Quantum free energy of scalar vibrations on a three-dimensional net with coordination 3, 4 and 5 at T = 1/4

The infinite net has sites A, B and C in each cell (r₁,r₂,r₃). The bonds are A–B, A–B(0,1,0), A–C, A–C(0,0,−1), B–C(−1,0,0), C–C(0,0,1) and their translates, where a bare letter means cell 0. Each site has one displacement u, with mass 1. Bonds have energy ½κ(u − u′)², with κ = 1 on every bond. With ħ and Boltzmann's constant 1, bound W, the excess of the quantum over the classical free energy per mode.

Bounds are rounded outwards (lower ones down, upper ones up), and the gaps between them come from the printed numbers. The factor by which the site weights grow is rounded up to a multiple of 1/2.

W is the mean of g = T ln(sinh y/y), y = 2√x, over the eigenvalues x = ω² of D, the matrix of force constants. As a sum of T ln(1 + x/ν²) over Matsubara frequencies ν, g(x) has derivatives of alternating sign. The absolute entries of D map the site weights (3, 2, 5) to (26, 17, 43), at most 9 times as much, so x ≤ 9.

Summing the squares in a row of Dᵏ gives the diagonal of D²ᵏ.
At A, D²: 4² + 4×1² = 20; D⁴: 20² + 2×8² + 2×7² + 10×1² = 636; D⁶: 110² + 2×55² + 2×43² + 4×12² + 6×11² + 28×1² = 23178; D⁸: 636² + 2×364² + 2×262² + 4×107² + 4×90² + 2×89² + 2×16² + 20×15² + 2×14² + 4×13² + 12×2² + 38×1² = 906980.
At B, D²: 3² + 3×1² = 12; D⁴: 12² + 8² + 2×7² + 10×1² = 316; D⁶: 58² + 56² + 2×43² + 2×12² + 6×11² + 2×10² + 26×1² = 11438; D⁸: 384² + 316² + 2×262² + 2×108² + 6×90² + 2×75² + 2×16² + 8×15² + 10×14² + 6×13² + 6×2² + 44×1² = 473132.
At C, D²: 5² + 5×1² = 30; D⁴: 30² + 2×9² + 3×8² + 12×1² = 1266; D⁶: 192² + 2×70² + 56² + 2×55² + 2×13² + 6×12² + 4×11² + 28×1² = 57564; D⁸: 1266² + 2×524² + 384² + 2×364² + 2×126² + 2×108² + 4×107² + 4×90² + 2×17² + 4×16² + 22×15² + 2×3² + 10×2² + 40×1² = 2704282.

For k = 0, 1, …, the moments mₖ = ⟨xᵏ⟩ begin 1, 4, 62/3, 120, 2218/3, 4714, 92180/3, 610132/3. The means of (9 − x)xᵏ begin 5, 46/3, 66, 1022/3, 1940, 35098/3.

A Gauss, Radau or Lobatto rule replaces the spectrum by a few weighted nodes with the same moments up to order K, fixing none, one or both ends of x's range as nodes. The others are the roots of a polynomial that is orthogonal under the weight which vanishes at those ends. The rule integrates a Hermite interpolant of g, whose remainder has one sign, so rules with a node at 0 give lower bounds and the others upper bounds.
K = 1: Lobatto gives (5/9) g(0) + (4/9) g(9), so W ≥ 0.390.
   Gauss gives g(4), so W ≤ 0.481.
K = 2: Radau gives (7/31) g(0) + (24/31) g(31/6), so W ≥ 0.452.
   Radau gives (75/89) g(46/15) + (14/89) g(9) ≈ 0.328 + 0.138, so W ≤ 0.466.
K = 3: Lobatto gives (427/2673) g(0) + 0.75864 g(99/23) + (119/1458) g(9) ≈ 0 + 0.3856 + 0.0717, so W ≥ 0.4573.
   Gauss, from the roots of 3x² − 24x + 34, gives 0.5000 g((12 − √42)/3) + 0.5000 g((12 + √42)/3) ≈ 0.1272 + 0.3336, so W ≤ 0.4608.
K = 4: Radau, from the roots of 119x² − 1074x + 1979, gives (427/5937) g(0) + 0.51270 g(2.5804) + 0.41538 g(6.4448) ≈ 0 + 0.17314 + 0.28654, so W ≥ 0.45968.
   Radau, from the roots of 7x² − 51x + 64, gives 0.43431 g((51 − √809)/14) + 0.5385581 g((51 + √809)/14) + (7/258) g(9) ≈ 0.0985483 + 0.3379293 + 0.0238426, so W ≤ 0.46033.
K = 5: Lobatto, from the roots of 1952x² − 16341x + 26969, gives 0.05403 g(0) + 0.472132 g(2.26111) + 0.460968 g(6.11030) + 0.012867 g(9) ≈ 0 + 0.142906 + 0.305676 + 0.011307, so W ≥ 0.45988.
   Gauss, from the roots of 427x³ − 5019x² + 16423x − 13206, gives 0.291519 g(1.19806) + 0.385246 g(3.84872) + 0.323235 g(6.70732) ≈ 0.051005 + 0.179436 + 0.229640, so W ≤ 0.46009.
K = 6: Radau, from the roots of 2201x³ − 28389x² + 107381x − 109950, gives 0.02739427 g(0) + 0.3526552 g(1.655486) + 0.3387908 g(4.427786) + 0.2811597 g(6.814956) ≈ 0 + 0.081916 + 0.176001 + 0.202098, so W ≥ 0.460015.
   Radau, from the roots of 13115x³ − 145119x² + 438587x − 322998, gives 0.25418019 g(1.092191) + 0.37524598 g(3.464780) + 0.36636266 g(6.508145) + 0.0042111709 g(9) ≈ 0.040946 + 0.160847 + 0.254563 + 0.003701, so W ≤ 0.460057.

Gaps are relative to the last row's midpoint, W ≈ 0.460, and K = 9 is skipped.
K | W ≥ | W ≤ | gap/W
6 | 0.460015 | 0.460057 | 0.0091%
7 | 0.460028 | 0.460041 | 0.0028%
8 | 0.4600353 | 0.4600389 | 0.00078%
10 | 0.46003678 | 0.46003708 | 6.5×10⁻⁵%
These rules and 16 exact moments took 0.07 s. The Wigner–Kirkwood series begins 2/3 − 62/135 + 128/189 − 17744/14175 ≈ −0.3671, with growing terms from the second on. Over a range of T, K = 8 gives:
T | W ≥ | W ≤
1 | 0.160084 | 0.160085
1/2 | 0.290581 | 0.290582
1/4 | 0.460035 | 0.460039
1/8 | 0.62145 | 0.62158
1/16 | 0.74450 | 0.74508

Doubling the mass of every C changes the moments to 1, 19/6, 155/12, 1429/24, 14083/48, …, and K = 10 then gives 0.38355180 ≤ W′ ≤ 0.38355192. The reduced isotopic partition-function ratio r per C has ln r = 3(W − W′)/T, so 0.9178183 ≤ ln r ≤ 0.9178234, where Bigeleisen and Mayer's first-order formula gives 1.67.